The saturation field of the Kondo–Hubbard model on the three-leg ladder

Spin-½ electrons move on an infinite one-dimensional lattice with sites A, B and C in each cell. Each site i also has a localized spin ½, labelled i′. Each cell's bonds, with the far end's cell offset in brackets, are of three types:
  α (legs): A–A(1), C–C(1)
  β (legs): B–B(1)
  γ (rungs): A–B, B–C
Coordination numbers are 3 for A and C, and 4 for B.

  H = −Σ_bonds t T_ij + Σ_sites [U d_i + J_K S_i·S_i′],

with T_ij = Σ_σ (c†_iσ c_jσ + h.c.), n_i = n_i↑ + n_i↓, d_i = n_i↑ n_i↓ and S_i the spin at i. Here t = 1, U = 12 and J_K = 6. There is n = 1 electron per site. A field adds −ω times the total Sᶻ. What is the least ω = ω_c at which the state with all spins up is a ground state?

Bounds are rounded outwards (lower ones down, upper ones up), and Lanczos's values of Δ up. Percentages come from the printed bounds.

A lower bound on ω_c. The polarized state cannot hop, and is an eigenstate of H with energy 1.5 per site. If one flipped spin changes H by Δ, a dilute gas of them wins for ω < −Δ. Apply −S⁻_A + S⁻_A′ + 2 S⁻_B − 2 S⁻_B′ − S⁻_C + S⁻_C′, summed over the cells R with phase exp(ikR) at k = π. Lanczos's recursion from this state has the diagonal elements −6, 9, 1062/167, ≈6.4552, ≈8.4666 and squared couplings 7, 167/7, ≈24.978, ≈17.049. Numbers marked ≈ are rounded from exact fractions, which the later steps use. Two vectors give Δ = 1.5 − √(56.25 + 7) ≤ −6.4529, and further ones −6.5124, −6.5244 and −6.5258.
A larger basis has every configuration, up to translation, that H reaches in a few steps from a flip within one site. With 158 of them, the lowest Δ is about −6.206 at k = 0, −6.226 at π/6, −6.283 at π/3, −6.362 at π/2, −6.443 at 2π/3, −6.504 at 5π/6 and −6.526 at π. At k = π the proved bounds are:
steps | configurations | ω_c is at least
1 | 16 | 6.4858
2 | 32 | 6.5237
3 | 50 | 6.5258
4 | 68 | 6.5259
Going on to 212 configurations adds nothing at this precision.
The flip can also fall apart. A hole at k = π changes H by at most −4.9142, and a distant down electron at k = 0 by at most 7.0858, which together prove nothing.

An upper bound. Spread the terms of one cell of H − ωSᶻ − μ Σ n_i over equivalent places in a cluster operator h, or in several (I, II, …). The whole is then a positive sum of symmetric copies of these, so if all spins up is lowest in each, it is an exact ground state. The table has the least ω for which this was proved, with each type of term's total shared equally and with the shares optimized. In equal sharing, each of several clusters counts once for every symmetric copy that it has per cell. The equivalent sites are A ~ C. Sites are named by position, so B1 is site B of cell 1.
row | sites | bonds | equal weights | optimized | excess over 6.5259 | seconds
(a) | A0 B0; B0 B1; A0 A1 | 1γ; 1β; 1α | 8.364 | 7.656 | 17% | 0.3
(b) | A0 B0 A1; A0 B0 B1 | 1α 1γ; 1β 1γ | 7.675 | 7.048 | 8.0% | 0.5
(c) | A0 B0 A1 B1 | 1α 1β 2γ | 6.934 | 6.934 | 6.3% | 0.5

Row (a), with sites numbered from 1 as listed, has bonds γ 12 in I, β 12 in II and α 12 in III. At ω = 7.66 and μ = 2.821, take
  h on I = −2 T_12 + 4.557 S_1·S_1′ + 2.598 S_2·S_2′ + 12.392 d_1 + 2.701 d_2 − 4.478 n_1 + 0.368 n_2 − 5.565 Sᶻ_1 − 5.818 Sᶻ_1′ − 3.5 Sᶻ_2 − 3.318 Sᶻ_2′.
  h on II = −T_12 + 3.402(S_1·S_1′ + S_2·S_2′)/2 + 9.299(d_1 + d_2)/2 − 3.189(n_1 + n_2)/2 − 4.16(Sᶻ_1 + Sᶻ_2)/2 − 4.342(Sᶻ_1′ + Sᶻ_2′)/2.
  h on III = −2 T_12 + 7.443(S_1·S_1′ + S_2·S_2′)/2 + 11.608(d_1 + d_2)/2 − 1.164(n_1 + n_2)/2 − 9.755(Sᶻ_1 + Sᶻ_2)/2 − 9.502(Sᶻ_1′ + Sᶻ_2′)/2.
All spins up has −11.42175, −6.5895 and −8.93175. With Sᶻ lower by ½, 1, 3/2, … the lowest levels exceed that by about 0.07, 0.003, 1.36, 1.58, 4.72, 7.55, 14.50, 18.20 on I; 1.21, 0.0009, 1.87, 0.69, 4.06, 4.29, 7.63, 8.50 on II; 0.09, 0.003, 1.71, 1.79, 6.43, 9.57, 14.47, 19.26 on III. So ω_c ≤ 7.66. The table's 7.656 has a separate certificate, not shown, with less rounded coefficients.

Row (c) has bonds α 13, β 24, γ 12 34. At ω = 6.94 and μ = 5.994, take
  h = −2 T_13 − T_24 − 2(T_12 + T_34)/2 + 12(S_1·S_1′ + S_3·S_3′)/2 + 6(S_2·S_2′ + S_4·S_4′)/2 + 24(d_1 + d_3)/2 + 12(d_2 + d_4)/2 − 11.988(n_1 + n_3)/2 − 5.994(n_2 + n_4)/2 − 13.88(Sᶻ_1 + Sᶻ_3)/2 − 13.88(Sᶻ_1′ + Sᶻ_3′)/2 − 6.94(Sᶻ_2 + Sᶻ_4)/2 − 6.94(Sᶻ_2′ + Sᶻ_4′)/2.
All spins up has −34.302. The levels exceed that by about 2.68, 0.004, 3.15, 0.39, 3.91, 1.06, 5.24, 2.39, 8.73, 8.68, 14.88, 15.42, 27.32, 28.05, 39.88, 41.64. So ω_c ≤ 6.94. The table's 6.934 has a separate certificate.

Result: 6.5259 ≤ ω_c ≤ 6.934. So no larger complex can lie more than 0.4081 per flip below the best of the trial states. The upper bound comes from the separate certificate for row (c).